Bounds without integrals for a well between two plateaus

(a) A particle on the line has H = −d²/dx² + V with V = (1/2) tanh⁴x − (1/4) tanh³x + 60 tanh²x (ħ²/2m = 1). E₀ is its lowest energy. Enclose E₀ between the extremes of local energies.
(b) As in (a), with V = 2 tanh⁴x − (1/4) tanh³x + 60 tanh²x.
(c) As in (a), with V = 4 tanh⁴x − (1/4) tanh³x + 60 tanh²x.

Bounds are rounded outwards (lower ones down, upper ones up). Gaps and percentages come from the rounded numbers as printed.

(a) Put t = tanh x ∈ (−1, 1), so that t′ = 1 − t² and V = t⁴/2 − t³/4 + 60t², which tends to 243/4 on the left and 241/4 on the right.

The positive function φ = exp(−∫W dx) has the local energy U = Hφ/φ = V + W′ − W². Barta's inequality gives E₀ ≥ inf U. If φ has finite energy, its energy is an average of U, so E₀ ≤ sup U too.

With W = at, U = t⁴/2 − t³/4 + (−a² − a + 60)t² + a, and inf U is largest near a = 7.26. For W = 363t/50,
  W′ = 363/50 − 363t²/50 and W² = 131769t²/2500
  U = t⁴/2 − t³/4 + 81t²/2500 + 363/50
  U − 363/50 = t⁴/2 − t³/4 + 81t²/2500 = (1/2)t²(t − 1/4)² + 23t²/20000 ≥ 0
so E₀ ≥ 363/50 = 7.26.

The same form can make sup U small instead. For W = 117t/16,
  W′ = 117/16 − 117t²/16 and W² = 13689t²/256
  U = t⁴/2 − t³/4 − 201t²/256 + 117/16
  117/16 − U = −t⁴/2 + t³/4 + 201t²/256 = t²(t + 1)(3/4 − t/2) + 9t²/256 ≥ 0
so E₀ ≤ 117/16 < 7.313. Here W runs from −117/16 to 117/16, so φ decays at both ends.

So 7.260 ≤ E₀ ≤ 7.313, a gap of 0.73% of the zero-point energy. Numerically (uncertified) E₀ ≈ 7.2676. On the same scale the lower bound misses it by 0.10%, and the upper by 0.62%.

(b) Put t = tanh x ∈ (−1, 1), so that t′ = 1 − t² and V = 2t⁴ − t³/4 + 60t², which tends to 249/4 on the left and 247/4 on the right.

With W = at, U = 2t⁴ − t³/4 + (−a² − a + 60)t² + a, and inf U is largest near a = 7.27. For W = 109t/15,
  W′ = 109/15 − 109t²/15 and W² = 11881t²/225
  U = 2t⁴ − t³/4 − 16t²/225 + 109/15
  U − 908/125 = 2t⁴ − t³/4 − 16t²/225 + 1/375 = 2(t² − t/16 − 1/30)² + (5/128)(t − 8/75)² + 221t²/14400 ≥ 0
so E₀ ≥ 908/125 = 7.264.

The same form can make sup U small instead. For W = 89t/12,
  W′ = 89/12 − 89t²/12 and W² = 7921t²/144
  U = 2t⁴ − t³/4 − 349t²/144 + 89/12
  89/12 − U = −2t⁴ + t³/4 + 349t²/144 = t²(t + 1)(9/4 − 2t) + 25t²/144 ≥ 0
so E₀ ≤ 89/12 < 7.417. Here W runs from −89/12 to 89/12, so φ decays at both ends.

So 7.264 ≤ E₀ ≤ 7.417, a gap of 2.1% of the zero-point energy. Numerically (uncertified) E₀ ≈ 7.2840. On the same scale the lower bound misses it by 0.27%, and the upper by 1.8%.

(c) Put t = tanh x ∈ (−1, 1), so that t′ = 1 − t² and V = 4t⁴ − t³/4 + 60t², which tends to 257/4 on the left and 255/4 on the right.

With W = at, U = 4t⁴ − t³/4 + (−a² − a + 60)t² + a, and inf U is largest near a = 7.29. For W = 73t/10,
  W′ = 73/10 − 73t²/10 and W² = 5329t²/100
  U = 4t⁴ − t³/4 − 59t²/100 + 73/10
  U − 109/15 = 4t⁴ − t³/4 − 59t²/100 + 1/30 = 4(t² − t/32 − 1/12)² + (5/256)(t − 8/15)² + 511t²/9600 ≥ 0
so E₀ ≥ 109/15 > 7.266.

The same form can make sup U small instead. For W = 121t/16,
  W′ = 121/16 − 121t²/16 and W² = 14641t²/256
  U = 4t⁴ − t³/4 − 1217t²/256 + 121/16
  121/16 − U = −4t⁴ + t³/4 + 1217t²/256 = t²(t + 1)(17/4 − 4t) + 129t²/256 ≥ 0
so E₀ ≤ 121/16 < 7.563. Here W runs from −121/16 to 121/16, so φ decays at both ends.

So 7.266 ≤ E₀ ≤ 7.563, a gap of 4.1% of the zero-point energy. Numerically (uncertified) E₀ ≈ 7.3057. On the same scale the lower bound misses it by 0.54%, and the upper by 3.5%.